Local energies of the spin-½ XXZ J₁–J₂ chain

Each site n ∈ ℤ has a spin Sₙ of length ½ (ħ = 1), and

H = Σₙ [SˣₙSˣₙ₊₁ + SʸₙSʸₙ₊₁ + 0.5 SᶻₙSᶻₙ₊₁ − 0.75 (SˣₙSˣₙ₊₂ + SʸₙSʸₙ₊₂) − 0.375 SᶻₙSᶻₙ₊₂].

Bound the ground-state energy per site, e, by Barta's inequality with Jastrow functions.

Bounds are rounded outwards (lower ones down, upper ones and ⟨H⟩ up), but a fraction's decimal after ≈ is rounded to the nearest. Gaps come from the printed bounds.

Turning S₁, S₃, … by π about z leaves no positive off-diagonal element. The ground state is then nonnegative, so for any ψ > 0, e is an average of the local energy Hψ/ψ per site over configurations, and at least its minimum.

For ψ = 1 the local energy is 0.03125 on the repeated pattern ↑, −0.71875 on ↑↓, −0.59375 on ↑↑↓, −0.4375 on ↑↑↑↓ and −0.53125 on ↑↑↓↓, and a search of all patterns finds nothing lower than −0.71875.

For ψ = Πₙ u^(2 SᶻₙSᶻₙ₊₁), lowering Sᶻₙ and raising Sᶻₙ₊₁ multiplies ψ by u^(−2Sᶻₙ₋₁ + 2Sᶻₙ₊₂); lowering Sᶻₙ and raising Sᶻₙ₊₂, by u^(−2Sᶻₙ₋₁ + 2Sᶻₙ₊₃) (with the values before the move).

pattern | local energy | at u = 7/8
↑ | 0.03125 | 0.0313
↑↓ | −0.21875 − 0.5u² | −0.6016
↑↑↓ | −0.34375 − 0.25u² | −0.5352
↑↑↑↓ | −0.4375 | −0.4375
↑↑↓↓ | −0.28125 − 0.25u⁻² | −0.6078

Each piece of the local energy depends on at most five consecutive spins, so a configuration is a path through overlapping words, and the lowest is a cycle. The table shows a few, including the lowest from a search of them all, the pattern ↑↑↓↓, so e ≥ −953/1568 ≈ −0.6078.

A matrix-product state of bond dimension 32 gives e ≤ −0.527. Each row below optimizes one factor for every product of z components of its type and of even degree. The factors printed above were simplified, so a row of the same type can do better. A gap is the distance to −0.527 as a fraction of |e| ≈ 0.527.

products | factors | e ≥ | gap | some lowest patterns | ⟨H⟩ in ψ | time
pairs, distance ≤ 1 | 1 | −0.605 | 15% | ↑↓, ↑↑↓↓ | −0.476 | 0.01 s
pairs, distance ≤ 2 | 2 | −0.590 | 12% | ↑↓, ↑↑↓↓, ↑↑↑↓↓↓ | −0.496 | 0.01 s
pairs, distance ≤ 3 | 3 | −0.561 | 6.5% | ↑↓, ↑↑↓↓, ↑↑↑↓↓↓ | −0.502 | 0.01 s
pairs, distance ≤ 4 | 4 | −0.557 | 5.7% | ↑↓, ↑↑↑↓↓↓, ↑↑↓↓↑↓ | −0.509 | 0.03 s
pairs, distance ≤ 5 | 5 | −0.551 | 4.6% | ↑↓, ↑↑↓↓↑↓, ↑↑↑↑↓↓↓↓ | −0.510 | 0.1 s
pairs, distance ≤ 6 | 6 | −0.549 | 4.2% | ↑↓, ↑↑↑↑↓↓↓↓, ↑↑↑↓↓↑↓↓ | not computed | 0.4 s
degree ≤ 4, distance ≤ 5 | 15 | −0.546 | 3.6% | ↑↓, ↑↑↓↓, ↑↑↓↑↓↓ | −0.469 | 0.4 s
degree ≤ 4, distance ≤ 6 | 26 | −0.543 | 3.0% | ↑↓, ↑↑↓↓, ↑↑↓↑↓↓ | not computed | 2 s

So local energies and that state give −0.543 ≤ e ≤ −0.527. The lower bound comes from the optimized factors of the row “degree ≤ 4, distance ≤ 6”, by a separate certificate that is not printed. For comparison, locally translation-invariant density matrices on seven spins give e ≥ −0.546 (0.1 s), a gap of 0.019, which is 1.2 times wider than the 0.016 of local energies.